Partition function of an Ising antiferromagnet on a 3×3 patch of the triangular lattice

Spins σ = ±1 on sites a to i have H = −ΣJσσ′ over 16 bonds.
J = −1: ab, ad, ae, bc, be, bf, cf, de, dg, dh, ef, eh, ei, fi, gh, hi
Bound ln Z at kT = 2.

Bounds are rounded outwards (lower ones down, upper ones up), and the gaps between them come from the printed numbers.

As a trial state, keep only the tree ad, be, cf, de, dg, fi, gh, hi. Correlations multiply along it, with t = tanh(1/2) = 0.4621, so the other bonds' J⟨σσ⟩ are: ab via de, t³; ae via d, −t²; bc via edghif, t⁷; bf via edghi, −t⁶; dh via g, −t²; ef via dghi, t⁵; eh via dg, t³; ei via dgh, −t⁴. Gibbs–Bogoliubov adds (−2t² + 2t³ − t⁴ + t⁵ − t⁶ + t⁷)/T to 9 ln 2 + 8 ln cosh(1/2), so ln Z ≥ 7.069. Retuning the tree's correlations gives 7.094, with dg moving most, to −0.36.

If a random tree contains each bond with probability ρ, then H is the mean of tree models with couplings J/ρ, and convexity bounds ln Z from above. With the two trees
ad, ae, bf, cf, dg, ef, eh, ei
ab, bc, be, de, dh, fi, gh, hi
equally likely, ln Z ≤ 9 ln 2 + 8 ln cosh(1) ≤ 9.709. Over all 2,080 spanning trees, ρ is the effective resistance: about 0.42 on be, de, ef, eh; 28/65 on bf, dh; 23/52 on ae, ei; about 0.54 on ab, ad, fi, hi; 79/130 on bc, cf, dg, gh. The unrounded values give 9.747.

Any n sites can hold Σρ ≤ n − 1, and within that limit the best ρ evens out |J|/ρ. The densest part is the whole graph, with Σ|J| = 16 for eight tree bonds. So ln Z ≤ 9 ln 2 + 8 ln cosh(1) ≤ 9.709, whatever the signs.

Splitting Z by the relative signs of some spins merges them into one, which feels the sum of their fields. Each line bounds one branch's ln Z with its own best ρ, after any constant ΣJσσ′/T among the merged spins.
a = e: field −2b − 2d − f − h − i; −1/2 + 8 ln 2 + 5 ln cosh(11/10) + 2 ln cosh(1) ≤ 8.4725
a = −e: field f + h + i; 1/2 + 8 ln 2 + 3 ln cosh(5/6) + 4 ln cosh(3/4) ≤ 8.0179
a = e = i: field −2b − 2d − 2f − 2h; −1 + 7 ln 2 + 4 ln cosh(5/4) + 2 ln cosh(1) ≤ 7.2626
a = e = −i: field −2b − 2d; 7 ln 2 + 2 ln cosh(1) + 4 ln cosh(3/4) ≤ 6.7527
a = −e = i: field 0; 1 + 7 ln 2 + 4 ln cosh(3/4) ≤ 6.8851
a = −e = −i: field 2f + 2h; 7 ln 2 + 2 ln cosh(1) + 4 ln cosh(3/4) ≤ 6.7527
a = e = i = b: field −c − 2d − 3f − 2h; −2 + 6 ln 2 + ln cosh(3/2) + 2 ln cosh(5/4) + 2 ln cosh(1) ≤ 5.154
a = e = i = −b: field c − 2d − f − 2h; 6 ln 2 + 2 ln cosh(5/4) + ln cosh(1) + 2 ln cosh(3/4) ≤ 6.381
a = e = −i = b: field −c − 2d − f; −1 + 6 ln 2 + ln cosh(1) + 4 ln cosh(3/4) ≤ 4.626
a = e = −i = −b: field c − 2d + f; 1 + 6 ln 2 + ln cosh(1) + 4 ln cosh(3/4) ≤ 6.626
a = −e = i = b: field −c − f; 1 + 6 ln 2 + 4 ln cosh(3/4) ≤ 6.192
a = −e = i = −b: field c + f; 1 + 6 ln 2 + 4 ln cosh(3/4) ≤ 6.192
a = −e = −i = b: field −c + f + 2h; 6 ln 2 + ln cosh(1) + 4 ln cosh(3/4) ≤ 5.626
a = −e = −i = −b: field c + 3f + 2h; 6 ln 2 + ln cosh(3/2) + 2 ln cosh(1) + 2 ln cosh(3/4) ≤ 6.399
The table sums Z over these branches and those of further splits, giving each its own retuned tree for the lower bound. The spins are picked greedily for the upper bound, in an untimed search. Gaps are relative to ln Z − 9 ln 2, which by enumeration is 1.319.
spins merged | ln Z ≥ | ln Z ≤ | gap | time
ae | 7.279 | 8.964 | 128% | 0.07 s
aei | 7.376 | 8.323 | 72% | 0.1 s
aeib | 7.398 | 8.154 | 57% | 0.2 s
aeibc | 7.466 | 7.918 | 34% | 0.3 s
aeibcd | 7.488 | 7.804 | 24% | 0.5 s

Of eight rings of 3 bonds, all are frustrated; of eight rings of 4 bonds, none is frustrated. Enumeration gives the levels −8 (×2), −6 (×36), −4 (×92), −2 (×96), … and ln Z = 7.557. Bethe's choice ρ = 1 gives 8.160, which the bounds already show to be too high. At other temperatures, without branching, ln Z is bounded as follows.
T | tree ≥ | exact | reweighted ≤
8 | 6.29 | 6.35 | 6.49
4 | 6.46 | 6.64 | 7.20
1 | 9.48 | 10.18 | 16.84
1/2 | 16.78 | 16.99 | 32.70